CO₃²⁹⁺ as a rhombus: a lower bound from the local energy, built term by term

An electron moves around these fixed nuclei, with positions (x, y, z) in bohr:
  1: charge 6 at (0.162, 0, 0)
  2: charge 8 at (−0.116, 0, 0)
  3: charge 8 at (0.023, 0.08, 0)
  4: charge 8 at (0.023, −0.08, 0)
E is the ground-state energy. In atomic units, without the constant repulsion between the nuclei, H = −∇²/2 + V, where V is the sum over the nuclei of −(charge)/(distance from the nucleus). Write Δ for ∇².
A variational calculation with many Gaussians gives E ≈ −177.2 (computed). The task is to prove a lower bound without a basis set.

Terms that are alike share a coefficient, and are written as sums:
  Σ is over all the nuclei
  Σ_A is over nucleus 1
  Σ_B is over nucleus 2
  Σ_C is over nuclei 3 and 4
  Σ_K is over the pairs (1, 3) and (1, 4), 0.16 apart
  Σ_L is over the pairs (2, 3) and (2, 4), 0.16 apart
  Σ_M is over the pair (3, 4), 0.16 apart
  Σ_T is over the triple (1, 3, 4)
Inside a sum, a, b and d are the electron's distances from the first, second and third nucleus. So |∇a| = 1 and Δa = 2/a, and c = ∇a·∇b is the cosine of the angle between the directions to the two nuclei. Also r² = x² + y² + z².

The local energy of φ = exp(−S) is
  W = Hφ/φ = V + ΔS/2 − |∇S|²/2.
For any state ψ, integration by parts gives ⟨ψ|H − W|ψ⟩ = ∫|∇ψ − ψ∇φ/φ|²/2 ≥ 0, so E ≥ inf W (Barta's inequality). Here S must be finite inside the region. It may have cusps, but no kink across a surface, which would add a delta function to W. W is concave in the coefficients of S, so optimizing them is a convex problem with one constraint for each configuration, and only a few constraints are active. Adding a multiple of f to S changes W at the rate Δf/2 − ∇S·∇f. It can raise the best bound by at most its coefficient times the sum of these rates, weighted by the active constraints' Lagrange multipliers. Limits are for ε → 0⁺. Where W diverges, the constraint is that its leading coefficient is not negative, and the rates are those of that coefficient. The rates use the printed coefficients. Multipliers and optimized values are only computed. The multipliers add up to 1, apart from those where W diverges, and negligible ones are left out. “Proved” means that W ≥ the bound was verified for all configurations by interval arithmetic on boxes, with 1/r as a coordinate far away, and with each pole bounded through its coefficient. Proved bounds are rounded down, and the gaps and their percentages come from the bounds and E as printed.

Start with S = α Σ_A(a) + β Σ_B(a) + γ Σ_C(a), a product of orbitals on all the nuclei. W's poles at the nuclei must not be negative, so α ≥ 6, β ≥ 8 and γ ≥ 8. But far away all the ∇a are parallel, so |∇S|² tends to at least 900, and the best bound is only −450. S needs each cusp only near its own nucleus.

Each new term comes from a scan of simple ones, with additive constants sized from the variational calculation. Every candidate in turn is added, with all the coefficients roughly optimized, and one is picked by how close its bound comes to the computed E, with a penalty for a long formula. The other candidates shown are sampled afterwards, favouring those that gain, but leaving out any that beat it or nearly tie. Pairs of the candidates shown are tried too, though some may be skipped. A pair is kept only if it looks clearly better than those tried that include the term picked and have no tiny coefficient. The search also tries dropping a term that it added earlier, or changing any additive constant in it. These tries are reported only when they are adopted.

Round 1. About 330 candidates are tried for a term δf, including these:
  f = Σ_L(b/(0.1 + a)), Δf = Σ_L(2/(b(0.1 + a)) − 2b/(a(0.1 + a)²) − 2c/(0.1 + a)² + 2b/(0.1 + a)³).
  f = Σ_B(1/(0.003 + a²)), Δf = Σ_B(8a²/(0.003 + a²)³ − 6/(0.003 + a²)²).
  f = Σ_K(1/(a + b)), Δf = Σ_K(−2/(a(a + b)²) − 2/(b(a + b)²) + 4(1 + c)/(a + b)³).
  f = ln(Σ(a)), for which, with m for the sum, ∇m = Σ((1)∇a), Δm = Σ(2/a) and Δf = Δm/m − |∇m|²/m².
  f = ln(0.5 Σ_A(exp(−10a)) + Σ_B(exp(−10a)) + Σ_C(exp(−10a))).
With all the coefficients optimized again:
  f | best δ | bound
  Σ_L(b/(0.1 + a)) | −0.83 | −355
  Σ_B(1/(0.003 + a²)) | no gain (meaning under about 1% of what is left to gain)
  Σ_K(1/(a + b)) | −0.092 | −394
  ln(Σ(a)) | 3.0 | −382
  ln(0.5 Σ_A(exp(−10a)) + Σ_B(exp(−10a)) + Σ_C(exp(−10a))) | −0.98 | −182
Keep ln(0.5 Σ_A(exp(−10a)) + Σ_B(exp(−10a)) + Σ_C(exp(−10a))), so that S = α Σ_A(a) + β Σ_B(a) + γ Σ_C(a) + δ ln(0.5 Σ_A(exp(−10a)) + Σ_B(exp(−10a)) + Σ_C(exp(−10a))).
With δ = −0.98, γ = 1.9, β = 1.4 and α = 1.1, E ≥ −182.4 is proved, which leaves a gap of 5.2 to the computed E.
At the optimum, the active constraints are:
  (1) (0.03, 0, 0.08), 0.11 from nuclei 3 and 4: multiplier 0.39
  (2) (0.05, 0, 0.077), 0.11 from nuclei 3 and 4: multiplier 0.28
  (3) (0.008, 0.124, 0), 0.046 from nucleus 3: multiplier 0.25
  (4) (−0.147, 0, 0), 0.031 from nucleus 2: multiplier 0.08

Round 2. About 260 candidates are tried for a term ηf, including these:
  f = Σ_L(1/(a + b)), Δf = Σ_L(−2/(a(a + b)²) − 2/(b(a + b)²) + 4(1 + c)/(a + b)³).
  f = z²/(0.01 + r²)², Δf = 2/(0.01 + r²)² − 28z²/(0.01 + r²)³ + 24r²z²/(0.01 + r²)⁴.
  f = z²/(0.03 + r²)², Δf = 2/(0.03 + r²)² − 28z²/(0.03 + r²)³ + 24r²z²/(0.03 + r²)⁴.
  f = Σ_C(√(0.03 + a²)), Δf = Σ_C(3/√(0.03 + a²) − a²/((0.03 + a²)√(0.03 + a²))).
With all the coefficients optimized again:
  f | rates at (1), (2), (3), (4) | weighted sum | best η | bound
  Σ_L(1/(a + b)) | 230, 230, 310, 390 | 260 | 0.0060 | −181.3
  z²/(0.01 + r²)² | −8900, −6100, 1500, 1000 | −4700 | −0.00012 | −182.1
  z²/(0.03 + r²)² | −1500, −1100, 480, 380 | −740 | −0.00041 | −182.1
  Σ_C(√(0.03 + a²)) | 5.1, 4.9, −1.8, −11 | 2.0 | 1.6 | −180.0
Keep Σ_C(√(0.03 + a²)), so that S = α Σ_A(a) + β Σ_B(a) + γ Σ_C(a) + δ ln(0.5 Σ_A(exp(−10a)) + Σ_B(exp(−10a)) + Σ_C(exp(−10a))) + η Σ_C(√(0.03 + a²)).
With η = 1.6, δ = −1.08, γ = 0.84, β = 1 and α = 0.78, E ≥ −180.1 is proved, which leaves a gap of 2.9.
At the optimum, the active constraints are:
  (1) (0.075, 0, 0.057), 0.10 from nucleus 1: multiplier 0.38
  (2) (−0.186, 0, 0), 0.070 from nucleus 2: multiplier 0.33
  (3) (0, 0, 0.05), 0.097 from nuclei 3 and 4: multiplier 0.26
  (4) (0.019, 0.093, 0), 0.014 from nucleus 3: multiplier 0.03

Round 3. About 230 candidates are tried for a term ζf, including these:
  f = z²/(3/1000 + r²), Δf = 2/(3/1000 + r²) − 14z²/(3/1000 + r²)² + 8r²z²/(3/1000 + r²)³.
  f = ln(5 Σ_A(exp(−10a)) + Σ_B(exp(−10a)) + Σ_C(exp(−10a))).
  f = Σ_K(a/(0.3 + b)), Δf = Σ_K(2/(a(0.3 + b)) − 2a/(b(0.3 + b)²) − 2c/(0.3 + b)² + 2a/(0.3 + b)³).
  f = ln(Σ(exp(−15a))), for which, with m for the sum, ∇m = Σ((−15 exp(−15a))∇a), Δm = Σ((225 − 30/a) exp(−15a)) and Δf = Δm/m − |∇m|²/m².
  f = Σ_L(a/(a + b)), Δf = Σ_L(2/(a(a + b)) − 2(2 + c)/(a + b)² − 2a/(b(a + b)²) + 4a(1 + c)/(a + b)³).
  f = Σ_K((a − b)³), Δf = Σ_K(−6a²/b + 30a + 6b²/a − 30b − 12ac + 12bc).
With all the coefficients optimized again:
  f | rates at (1), (2), (3), (4) | weighted sum | best ζ | bound
  z²/(3/1000 + r²) | −44, 27, −320, 83 | −89 | −0.00052 | −179.98
  ln(5 Σ_A(exp(−10a)) + Σ_B(exp(−10a)) + Σ_C(exp(−10a))) | −44, 64, −13, −210 | −5.3 | −0.21 | −179.26
  Σ_K(a/(0.3 + b)) | 48, −26, 2.5, −120 | 6.7 | 0.042 | −179.85
  ln(Σ(exp(−15a))) | 14, 56, 0.27, −670 | 3.8 | 0.037 | −179.94
  Σ_L(a/(a + b)) | −6.4, −16, −5.1, −270 | −17 | −0.038 | −179.45
  Σ_K((a − b)³) | −0.093, −0.15, 0.44, −4.4 | −0.10 | −0.55 | −179.98
Keep ln(5 Σ_A(exp(−10a)) + Σ_B(exp(−10a)) + Σ_C(exp(−10a))), so that S = α Σ_A(a) + β Σ_B(a) + γ Σ_C(a) + δ ln(0.5 Σ_A(exp(−10a)) + Σ_B(exp(−10a)) + Σ_C(exp(−10a))) + η Σ_C(√(0.03 + a²)) + ζ ln(5 Σ_A(exp(−10a)) + Σ_B(exp(−10a)) + Σ_C(exp(−10a))).
With ζ = −0.2, η = 2.3, δ = −0.95, γ = 0.91, β = 0.5 and α = −0.6, E ≥ −179.4 is proved, which leaves a gap of 2.2.
At the optimum, the active constraints are:
  (1) (−0.027, 0, 0.074), 0.12 from nuclei 2, 3 and 4: multiplier 0.31
  (2) (−0.186, 0, 0), 0.070 from nucleus 2: multiplier 0.28
  (3) (0.066, 0, 0), 0.091 from nuclei 3 and 4: multiplier 0.24
  (4) (0.049, 0.095, 0), 0.030 from nucleus 3: multiplier 0.1
  (5) (−0.04, 0, 0.14), 0.16 from nucleus 2: multiplier 0.07

Round 4. About 210 candidates are tried for a term κf, including these:
  f = Σ_T(ln(a + b + d)).
  f = Σ_A(ln(0.3 + a)), Δf = Σ_A(2/(a(0.3 + a)) − 1/(0.3 + a)²).
  f = Σ_A(ln(0.1 + a)), Δf = Σ_A(2/(a(0.1 + a)) − 1/(0.1 + a)²).
  f = Σ_L((a − b)⁴), Δf = Σ_L(8(a − b)³/a − 8(a − b)³/b + 24(1 − c)(a − b)²).
  f = Σ_M(ln(0.03 + ab)), Δf = Σ_M(2a/(b(0.03 + ab)) + 2b/(a(0.03 + ab)) + 2c/(0.03 + ab) − a²/(0.03 + ab)² − b²/(0.03 + ab)² − 2abc/(0.03 + ab)²).
With all the coefficients optimized again:
  f | rates at (1), (2), (3), (4), (5) | weighted sum | best κ | bound
  Σ_T(ln(a + b + d)) | −10, −50, 120, 46, −41 | 13 | 0.0060 | −179.19
  Σ_A(ln(0.3 + a)) | −3.6, −22, 36, 12, −13 | 1.7 | 0.033 | −179.20
  Σ_A(ln(0.1 + a)) | −8.1, −32, 65, 19, −21 | 4.6 | 0.0096 | −179.22
  Σ_L((a − b)⁴) | 0.00038, −0.22, 0.056, −0.46, 0.0021 | −0.094 | −10 | −178.79
  Σ_M(ln(0.03 + ab)) | 1.91, −64.3, 24.3, 105, −38.9 | −3.8 | −0.018 | −179.23
Keep Σ_L((a − b)⁴), so that S = α Σ_A(a) + β Σ_B(a) + γ Σ_C(a) + δ ln(0.5 Σ_A(exp(−10a)) + Σ_B(exp(−10a)) + Σ_C(exp(−10a))) + η Σ_C(√(0.03 + a²)) + ζ ln(5 Σ_A(exp(−10a)) + Σ_B(exp(−10a)) + Σ_C(exp(−10a))) + κ Σ_L((a − b)⁴).
With κ = −10, ζ = −0.2, η = 2.3, δ = −0.92, γ = 0.97, β = 0.53 and α = −0.5, E ≥ −178.86 is proved, which leaves a gap of 1.7.
At the optimum, the active constraints are:
  (1) (−0.07, 0, 0.13), 0.14 from nucleus 2: multiplier 0.34
  (2) (−0.027, 0, 0.047), 0.10 from nucleus 2: multiplier 0.32
  (3) (0.209, 0, 0), 0.047 from nucleus 1: multiplier 0.17
  (4) (0.05, 0, 0), 0.084 from nuclei 3 and 4: multiplier 0.09
  (5) (0.011, 0.1, 0), 0.023 from nucleus 3: multiplier 0.08

Round 5. About 200 candidates are tried for a term νf, including these:
  f = Σ_M(1/(a + b)), Δf = Σ_M(−2/(a(a + b)²) − 2/(b(a + b)²) + 4(1 + c)/(a + b)³).
  f = Σ_A(ln(0.03 + a)), Δf = Σ_A(2/(a(0.03 + a)) − 1/(0.03 + a)²).
  f = Σ_K((a − b)⁴), Δf = Σ_K(8(a − b)³/a − 8(a − b)³/b + 24(1 − c)(a − b)²).
  f = Σ_L(ab/(a + b)), Δf = Σ_L(2a/(b(a + b)) + 2b/(a(a + b)) + 2c/(a + b) − 2a(2 + c)/(a + b)² − 2b(2 + c)/(a + b)² + 4ab(1 + c)/(a + b)³).
  f = Σ_M(ln(0.03 + (a − b)²)), Δf = Σ_M(4(a − b)/(a(0.03 + (a − b)²)) − 4(a − b)/(b(0.03 + (a − b)²)) + 4(1 − c)/(0.03 + (a − b)²) + 8(a − b)²(c − 1)/(0.03 + (a − b)²)²).
One more from the sample is left out, because its weighted sum of rates is unreliable.
With all the coefficients optimized again:
  f | rates at (1), (2), (3), (4), (5) | weighted sum | best ν | bound
  Σ_M(1/(a + b)) | 167, −55.1, 168, −663, −99.7 | 0.062 | no gain
  Σ_A(ln(0.03 + a)) | −28, −5.2, −14, 64, −32 | −10 | −0.0038 | −178.76
  Σ_K((a − b)⁴) | 0.032, 0.059, −0.41, 0.024, −0.51 | −0.079 | −7.9 | −178.44
  Σ_L(ab/(a + b)) | −6.1, 1.3, −11, 6.6, 17 | −1.6 | −0.094 | −178.70
  Σ_M(ln(0.03 + (a − b)²)) | 27, 77, 21, 120, −220 | 31 | 0.011 | −178.58
Keep Σ_K((a − b)⁴), so that S = α Σ_A(a) + β Σ_B(a) + γ Σ_C(a) + δ ln(0.5 Σ_A(exp(−10a)) + Σ_B(exp(−10a)) + Σ_C(exp(−10a))) + η Σ_C(√(0.03 + a²)) + ζ ln(5 Σ_A(exp(−10a)) + Σ_B(exp(−10a)) + Σ_C(exp(−10a))) + κ Σ_L((a − b)⁴) + ν Σ_K((a − b)⁴).
With ν = −8, κ = −13, ζ = −0.16, η = 2.2, δ = −0.914, γ = 1.07, β = 0.63 and α = −0.28, E ≥ −178.48 is proved, which leaves a gap of 1.3.

In all, S = −0.28 Σ_A(a) + 0.63 Σ_B(a) + 1.07 Σ_C(a) − 0.914 ln(0.5 Σ_A(exp(−10a)) + Σ_B(exp(−10a)) + Σ_C(exp(−10a))) + 2.2 Σ_C(√(0.03 + a²)) − 0.16 ln(5 Σ_A(exp(−10a)) + Σ_B(exp(−10a)) + Σ_C(exp(−10a))) − 13 Σ_L((a − b)⁴) − 8 Σ_K((a − b)⁴)
gives E ≥ −178.48. The gap is 0.72% of the binding energy, −E.